Two qubits with Heisenberg exchange, and one mode with transverse coupling

With Pauli matrices X, Y, Z and an untruncated oscillator a, in units of a's quantum,
H = 0.5(Z₁ + Z₂) + 0.25(X₁X₂ + Y₁Y₂ + Z₁Z₂) + a†a + X₂(a + a†).
Bound the ground energy E from below, by sums of squares and by constraints on the ground state's moments.

Bounds are rounded outwards (lower ones down, upper ones up). Gaps and percentages come from the printed numbers, unless stated otherwise.

H is real and commutes with Z₁Z₂(−1)^(a†a). A Ritz state with up to 12 quanta gives E ≤ −1.61693940, which is S ≈ 0.867 below the uncoupled level at −0.750. Dropping the square A†A with A = X₂ + a leaves −1 + 0.5(Z₁ + Z₂) + 0.25(X₁X₂ + Y₁Y₂ + Z₁Z₂), so E ≥ −1.7500, a gap of 0.15 S.

Any other squares A†A may be dropped too, if what remains acts on the qubits alone. Letting A combine a, a† and qubit operators of the same symmetry gives −1.6440, closing 80% of that gap. Further terms in A, the best pair first, with the runners-up in brackets:
Z₂a and Z₂a†: −1.6262, 93% closed (in their place, the pair with Z₁Z₂a would reach about −1.6300 and that with Y₁Y₂a −1.6373).
iY₁X₂a and iY₁X₂a†: −1.6255, 94% closed (in their place, the pair with Y₁Y₂a would reach about −1.6255 and that with Z₁a −1.6257).
Z₁a and Z₁a†: −1.6205, 97% closed (in their place, the pair with X₁X₂a would reach about −1.6205 and that with iX₁Y₂a −1.6243).

Pruned and rounded, such a certificate is H = R + Σ Qᵢⱼvᵢ†vⱼ, with Q positive semidefinite and given by its lower triangle:
v = (X₂, iY₂, X₁Z₂, iY₁Z₂, a, a†),
Q = [1.019; −0.126, 0.085; −0.048, 0.102, 0.14; 0.145, −0.097, −0.12, 0.115; 0.955, −0.045, 0.058, 0.052, 0.974; 0.045, −0.045, −0.058, 0.052, 0, 0.026].
Expanding reproduces H's terms with oscillators, here up to adjoints:
X₂a: 0.955 + 0.045 = 1
a†a: 0.974 + 0.026 = 1
iY₂a: 0.045 − 0.045 = 0
X₁Z₂a: 0.058 − 0.058 = 0
iY₁Z₂a: −0.052 + 0.052 = 0
What remains is R = −1.385 + 0.26Z₁ + 0.248Z₂ + 0.046X₁X₂ − 0.04Y₁Y₂ + 0.25Z₁Z₂, whose lowest eigenvalue gives E ≥ −1.651. This short version closes 74% of the first gap.

Allowing every A that is linear in the oscillator is the same as minimizing ⟨H⟩ over moments of degree 2 with all ⟨A†A⟩ ≥ 0, and gives −1.6205. An eigenstate also has ⟨[H, O]⟩ = 0, which that optimum violates. Of the most violated cases, these four gain most, with shares from unrounded bounds:
[H, iY₁X₂a†a] = i(Y₁a − Y₁a†) − 0.5(Z₁a†a − Z₂a†a) + X₁X₂a†a − Y₁Y₂a†a has the mean 0.23. Imposed alone, it closes 65% of what is left.
[H, X₁a] = −X₁X₂ − X₁a + iY₁a + 0.5i(Y₁Z₂a − Z₁Y₂a) has the mean 0.093. Imposed alone, it closes 64% of what is left.
[H, Z₁X₂a] = −Z₁ − 0.5i(Y₁a − Y₂a) − Z₁X₂a + iZ₁Y₂a has the mean −0.066. Imposed alone, it closes 63% of what is left.
[H, iY₁a] = −iY₁X₂ + X₁a − iY₁a + 0.5(X₁Z₂a − Z₁X₂a) has the mean −0.11. Imposed alone, it closes 52% of what is left.
A ground state has ⟨O†[H, O]⟩ ≥ 0 as well, since O cannot lower its energy. One case limits the fourth moment:
O = a²: ⟨2X₂a†²a + 2a†²a²⟩ ≤ 0.

In the table O runs over the products whose commutator fits the degree, and ⟨Oᵢ†[H, Oⱼ]⟩ is a positive matrix. A row keeps the bound from a subset of its constraints if that came out higher.
constraints | moments | lower bound | gap/S | time
degree 2: squares | 27 | −1.6205 | 0.0041 | 9 ms
and [H, O] | 27 | −1.6169442 | 5.5e-6 | 10 ms
and O†[H, O] | 27 | −1.6169407 | 1.5e-6 | 30 ms
degree 4: squares alone | 65 | −1.6205 | 0.0041 | 30 ms
and O†[H, O] for O = a² | 65 | −1.61723 | 3.4e-4 | 20 ms
and [H, O] | 65 | −1.61693964 | 2.8e-7 | 30 ms
and O†[H, O] | 65 | −1.61693964* | 2.8e-7 | 0.1 s
*Proved, but the solver was too inaccurate to tell whether these constraints give more.
Squares of degree 4 alone gain nothing, as their quartic terms cannot cancel. The solver's residuals are bounded with the ground state's ‖aᵏψ‖ ≤ 1, which follows from taking those powers for O. Maximizing ⟨H⟩ under the last row's constraints gives E ≤ −1.6169364 with no trial state.

With ⟨H⟩ held below the Ritz bound, the sixth row encloses these moments of the equal mixture of ground states:
moment | first row's optimum (uncertified) | proved
⟨Z₁⟩ | −0.930 | [−0.8917, −0.8915]
⟨Z₂⟩ | −0.326 | [−0.2600, −0.2597]
⟨X₁X₂⟩ | −0.336 | [−0.4046, −0.4044]
⟨Y₁Y₂⟩ | −0.035 | [−0.0888, −0.0886]
⟨Z₁Z₂⟩ | 0.291 | [0.1981, 0.1985]
⟨X₂a⟩ | −0.951 | [−0.9434, −0.9433]
⟨a²⟩ | 0.951 | [0.9433, 0.9434]
⟨a†a⟩ | 0.928 | [0.9192, 0.9193]